A sum of squares for two coupled anharmonic coordinates

(a) A particle in two dimensions has H = −∇² + V with V = x⁴ + 2x²y² + y⁴/4 − xy²/4 − 2x² + 9y² (ħ²/2m = 1). E₀ is its lowest energy. Enclose E₀ between a sum of squares and a Gaussian.
(b) As in (a), with V = x⁴ + 2x²y² + 2y⁴ − xy²/4 − 2x² + 9y².
(c) As in (a), with V = x⁴ + 2x²y² + 4y⁴ − xy²/4 − 2x² + 9y².

Bounds are rounded outwards (lower ones down, upper ones up). Gaps and percentages come from the rounded numbers as printed.

(a) For any real vector field W, H = ΣAᵢ†Aᵢ + U with Aᵢ = ∂ᵢ + Wᵢ and U = V + div W − |W|². So E₀ ≥ min U.

W = (x, y) has div W = 2 and |W|² = x² + y², so
  U = x⁴ + 2x²y² + y⁴/4 − xy²/4 − 3x² + 8y² + 2
    = (x² − 3/2)² + y⁴/4 + 2(xy − y/16)² + 1023y²/128 − 1/4
and E₀ ≥ −1/4 = −0.25.

W = (x/2, 19y/6) has div W = 11/3 and |W|² = x²/4 + 361y²/36, so
  U = x⁴ + 2x²y² + y⁴/4 − xy²/4 − 9x²/4 − 37y²/36 + 11/3
    = (x² + 11y²/24 − 9/8)² + (23/576)(y² − 11/23)² + (13/12)(xy − 3y/26)² + 17y²/624 + 3961/1656
and E₀ ≥ 3961/1656 > 2.39.

Upper bound. Let ψ² be Gaussian with variances (α, β) and mean (x₀, 0), so that its kinetic energy is 1/(4α) + 1/(4β). Here ⟨V⟩ = x₀⁴ + 6x₀²α + 3α² + 2x₀²β + 2αβ + 3β²/4 − x₀β/4 − 2x₀² − 2α + 9β. With α = 1/2, β = 1/6 and x₀ = 0, E₀ ≤ (1/2 + 3/2) + (3/4 + 1/6 + 1/48 − 1 + 3/2) = 55/16 < 3.44.

So 2.39 ≤ E₀ ≤ 3.44, a gap of 24% of the zero-point energy (4.34). Numerically (uncertified) E₀ ≈ 3.337. On the same scale the lower bounds −0.25 and 2.39 miss it by 83% and 22%, and the upper by 2.4%.

(b) W = (x, y) has div W = 2 and |W|² = x² + y², so
  U = x⁴ + 2x²y² + 2y⁴ − xy²/4 − 3x² + 8y² + 2
    = (x² − y² − 3/2)² + y⁴ + 4(xy − y/32)² + 1279y²/256 − 1/4
and E₀ ≥ −1/4 = −0.25.

W = (x/3, 10y/3) has div W = 11/3 and |W|² = x²/9 + 100y²/9, so
  U = x⁴ + 2x²y² + 2y⁴ − xy²/4 − 19x²/9 − 19y²/9 + 11/3
    = (x² + 15y²/16 − 19/18)² + (287/256)(y² − 296/2583)² + (1/8)(xy − y)² + 2185/861
and E₀ ≥ 2185/861 > 2.53.

Upper bound. Here ⟨V⟩ = x₀⁴ + 6x₀²α + 3α² + 2x₀²β + 2αβ + 6β² − x₀β/4 − 2x₀² − 2α + 9β. With α = 1/2, β = 1/6 and x₀ = 0, E₀ ≤ (1/2 + 3/2) + (3/4 + 1/6 + 1/6 − 1 + 3/2) = 43/12 < 3.59.

So 2.53 ≤ E₀ ≤ 3.59, a gap of 24% of the zero-point energy (4.46). Numerically (uncertified) E₀ ≈ 3.455. On the same scale the lower bounds −0.25 and 2.53 miss it by 83% and 21%, and the upper by 3.0%.

(c) W = (x, y) has div W = 2 and |W|² = x² + y², so
  U = x⁴ + 2x²y² + 4y⁴ − xy²/4 − 3x² + 8y² + 2
    = (x² − y² − 3/2)² + 3y⁴ + 4(xy − y/32)² + 1279y²/256 − 1/4
and E₀ ≥ −1/4 = −0.25.

W = (x/2, 7y/2) has div W = 4 and |W|² = x²/4 + 49y²/4, so
  U = x⁴ + 2x²y² + 4y⁴ − xy²/4 − 9x²/4 − 13y²/4 + 4
    = (x² + 7y²/8 − 9/8)² + (207/64)(y² − 49/207)² + (1/4)(xy − y/2)² + 3y²/16 + 1057/414
and E₀ ≥ 1057/414 > 2.55.

Upper bound. Here ⟨V⟩ = x₀⁴ + 6x₀²α + 3α² + 2x₀²β + 2αβ + 12β² − x₀β/4 − 2x₀² − 2α + 9β. With α = 1/2, β = 1/8 and x₀ = 0, E₀ ≤ (1/2 + 2) + (3/4 + 1/8 + 3/16 − 1 + 9/8) = 59/16 < 3.69.

So 2.55 ≤ E₀ ≤ 3.69, a gap of 25% of the zero-point energy (4.57). Numerically (uncertified) E₀ ≈ 3.572. On the same scale the lower bounds −0.25 and 2.55 miss it by 84% and 22%, and the upper by 2.6%.